Bazley's bounds for two particles on a sphere, with Lorentzian repulsion

Two spin-½ fermions on the surface of a sphere in ℝ³ have H = −½(∇₁² + ∇₂²) + V, with V = 30/(1 + r²) along the chord r, for unit radius. E is the lowest level of symmetry ¹D°, whose states are functions of r times (x₁y₂ − x₂y₁)(z₁ − z₂) + (x₁z₂ − x₂z₁)(y₁ − y₂).

Bounds are rounded outwards (lower ones down, upper ones up). Gaps come from the printed numbers.

Write the state as f(r) times the free state with orbital momenta 1 and 2. On f, H = 4 + K + V, and means ⟨…⟩ have the weight r⁵(4 − r²) on [0, 2]. Here Krᵏ = ¼k(k + 8) rᵏ − k(k + 4) rᵏ⁻², so Kr² = −12 + 5r² and Kr⁴ = −32r² + 12r⁴. ⟨Krᵏ⟩ = 0 gives ⟨r²⟩ = 12/5, ⟨r⁴⟩ = 32/5, ⟨r⁶⟩ = 128/7, ⟨r⁸⟩ = 384/7 and ⟨r¹⁰⟩ = 512/3.

K has eigenfunctions f₀ = 1, f₁ = 1 − (5/12)r² and f₂ = 1 − r² + (7/32)r⁴, at 0, 5 and 12, and ⟨f₁²⟩ = ⟨1 − (5/6)r² + (25/144)r⁴⟩ = 1 − 2 + 10/9 = 1/9 and ⟨f₂²⟩ = ⟨1 − 2r² + (23/16)r⁴ − (7/16)r⁶ + (49/1024)r⁸⟩ = 1 − 24/5 + 46/5 − 8 + 21/8 = 1/40. If P projects on the first n, Schwarz's inequality gives Bazley's V ≥ P(PV⁻¹P)⁻¹P. K plus this smaller operator is an n × n matrix with all other levels untouched, so its levels are lower bounds. V⁻¹ = (1 + r²)/30 needs
⟨f₀|1 + r²|f₀⟩ = ⟨1 + r²⟩ = 1 + 12/5 = 17/5
⟨f₀|1 + r²|f₁⟩ = ⟨1 + (7/12)r² − (5/12)r⁴⟩ = 1 + 7/5 − 8/3 = −4/15
⟨f₁|1 + r²|f₁⟩ = ⟨1 + (1/6)r² − (95/144)r⁴ + (25/144)r⁶⟩ = 1 + 2/5 − 38/9 + 200/63 = 37/105
⟨f₀|1 + r²|f₂⟩ = ⟨1 − (25/32)r⁴ + (7/32)r⁶⟩ = 1 − 5 + 4 = 0
⟨f₁|1 + r²|f₂⟩ = ⟨1 − (5/12)r² − (25/32)r⁴ + (209/384)r⁶ − (35/384)r⁸⟩ = 1 − 1 − 5 + 209/21 − 5 = −1/21
⟨f₂|1 + r²|f₂⟩ = ⟨1 − r² − (9/16)r⁴ + r⁶ − (399/1024)r⁸ + (49/1024)r¹⁰⟩ = 13/168.
Normalized, V⁻¹ ≈ [[0.1133, −0.02667, 0], [−0.02667, 0.1057, −0.03012], [0, −0.03012, 0.1032]], which is inverted before rounding.
n = 1 gives the level 30/(17/5) ≈ 8.824, but f₁ stays at 5, so only E − 4 ≥ 5.
For n = 2, inverting and adding K gives [[9.380, 2.366], [2.366, 15.056]], with lowest eigenvalue 12.218 − √(2.838² + 2.366²) ≈ 8.523 < 12, so E − 4 ≥ 8.523.
For n = 3, inverting and adding K gives [[9.4343, 2.5957, 0.7577], [2.5957, 16.0316, 3.2202], [0.7577, 3.2202, 22.6323]], with lowest eigenvalue 8.527 < 21, so E − 4 ≥ 8.526.

Rayleigh–Ritz in the same functions gives upper bounds. Here are the bounds on E − 4, with gaps relative to V's shift of this level, about 8.53.
n | lower | upper | gap
1 | 5.000 | 9.442 | 52%
2 | 8.523 | 8.537 | 0.16%
4 | 8.5266261 | 8.5266294 | 3.9×10⁻⁵%
8 | 8.52662822625 | 8.52662822638 | 1.5×10⁻⁹%
Altogether 12.52662822625 ≤ E ≤ 12.52662822638.